Spectral gap of a quantum graph with 14 vertices and 21 wires

The wires are AB, AD, AI, AK, BC, BE, CE, CF, DF, DK, DL, EH, EL, FG, FI, GH, GJ, HK, IM, JL, JN of length 1. The Hamiltonian is −d²/dx², with ψ continuous and outgoing slopes that add up to zero at each vertex, so λ₁ = 0. Bound the gap λ₂. How far does it fall when a wire is cut at its midpoint?

Bounds are rounded outwards (lower ones down, upper ones up). Percentages and ratios come from the printed bounds.

Cutting IM or JN disconnects the graph, so rearrangement compares it only with an interval of the same length 21 (Nicaise): λ₂ ≥ π²/441 ≥ 0.0223.

From above, take ψ linear on each wire, with A = −4, B = −2, C = −1, D = −1, E = 1, F = −2, G = 4, H = 1, I = −6, J = 9, K = −2, L = 4, M = −8, N = 12.

wire | ℓ | ∫ψ′² | ∫ψ | ∫ψ²
AB | 1 | 4 | −3 | 28/3
AD | 1 | 9 | −5/2 | 7
AI | 1 | 4 | −5 | 76/3
AK | 1 | 4 | −3 | 28/3
BC | 1 | 1 | −3/2 | 7/3
BE | 1 | 9 | −1/2 | 1
CE | 1 | 4 | 0 | 1/3
CF | 1 | 1 | −3/2 | 7/3
DF | 1 | 1 | −3/2 | 7/3
DK | 1 | 1 | −3/2 | 7/3
DL | 1 | 25 | 3/2 | 13/3
EH | 1 | 0 | 1 | 1
EL | 1 | 9 | 5/2 | 7
FG | 1 | 36 | 1 | 4
FI | 1 | 16 | −4 | 52/3
GH | 1 | 9 | 5/2 | 7
GJ | 1 | 25 | 13/2 | 133/3
HK | 1 | 9 | −1/2 | 1
IM | 1 | 4 | −7 | 148/3
JL | 1 | 25 | 13/2 | 133/3
JN | 1 | 9 | 21/2 | 111
all | 21 | 205 | 1/2 | 1057/3

With its mean removed, λ₂ ≤ 205/(1057/3 − (1/2)²/21) = 1148/1973 ≤ 0.5819.

On all such functions, ∫ψ′² − 0.57∫ψ² has the diagonal (3.24, 2.43, 2.43, 3.24, 3.24, 3.24, 2.43, 2.43, 2.43, 2.43, 2.43, 2.43, 0.81, 0.81) and the off-diagonals −1.095 for ℓ = 1. Of its pivots 3.24, 2.06, 1.85, 2.78, 1.09, 0.830, 0.985, −7.37, 4.04, 2.07, 3.18, 2.35, 0.255, 0.010, one is negative, so these functions' gap exceeds 0.57. The rest of a general ψ vanishes at the vertices, adds its energy without a cross term, and costs at least π². By Cauchy–Schwarz, 1/λ₂ ≤ 1/0.57 + 1/π², so λ₂ ≥ 0.5388. Dividing the wires into equal elements, the same two arguments give:

length | nodes | lower | upper | width/upper | time
1 | 14 | 0.542 | 0.575 | 5.7% | 2 ms
1/2 | 35 | 0.5473 | 0.5551 | 1.4% | 3 ms
1/4 | 77 | 0.5483 | 0.5503 | 0.36% | 5 ms
1/8 | 161 | 0.54864 | 0.54912 | 0.087% | 20 ms

On a wire of length ℓ, a solution of energy k² is fixed by its end values, which allows an exact count. The number of levels below k² is Σ⌊kℓ/π⌋ plus the number of negative Gaussian pivots of the vertex matrix with diagonal Σ cot kℓ and off-diagonals −1/sin kℓ.

Here every kℓ is below π, so only the pivots count.

k | pivots, A to N | count
0.74076 | 4.37, 2.78, 2.49, 3.75, 1.44, 1.05, 1.19, −12.6, 5.31, 2.79, 4.24, 3.16, 0.338, 8.3×10⁻⁷ | 1
0.74077 | 4.37, 2.78, 2.49, 3.75, 1.44, 1.05, 1.19, −12.7, 5.31, 2.79, 4.24, 3.16, 0.338, −5.1×10⁻⁵ | 2

The count alone gives 0.548725 ≤ λ₂ ≤ 0.548741, and its lower bound is 25 times the first one.

A cut only removes a constraint, so it cannot raise λ₂. The same count is repeated for each wire that lies on a loop.

cut | trial ψ at its vertices | new λ₂ ≥ | new λ₂ ≤ | change of midpoint
FG | −2, 4 | 0.36063 | 0.36065 | −34%
DL | −1, 4 | 0.38719 | 0.38720 | −29%
GJ | 4, 9 | 0.30992 | 0.30993 | −44%
JL | 9, 4 | 0.30194 | 0.30195 | −45%
FI | −2, −6 | 0.33679 | 0.33680 | −39%
AD | −4, −1 | 0.50220 | 0.50221 | −8.5%
BE | −2, 1 | 0.49702 | 0.49703 | −9.4%
EL | 1, 4 | 0.42258 | 0.42259 | −23%
GH | 4, 1 | 0.44827 | 0.44828 | −18%
HK | 1, −2 | 0.45257 | 0.45258 | −18%
AB | −4, −2 | 0.45758 | 0.45759 | −17%
AI | −4, −6 | 0.36891 | 0.36892 | −33%
AK | −4, −2 | 0.50561 | 0.50562 | −7.9%
CE | −1, 1 | 0.51618 | 0.51619 | −5.9%
BC | −2, −1 | 0.54468 | 0.54469 | −0.74%
CF | −1, −2 | 0.49572 | 0.49573 | −9.7%
DF | −1, −2 | 0.54366 | 0.54367 | −0.92%
DK | −1, −2 | 0.54603 | 0.54604 | −0.49%
EH | 1, 1 | 0.52942 | 0.52943 | −3.5%

Among these, the largest fall is 45%, for JL.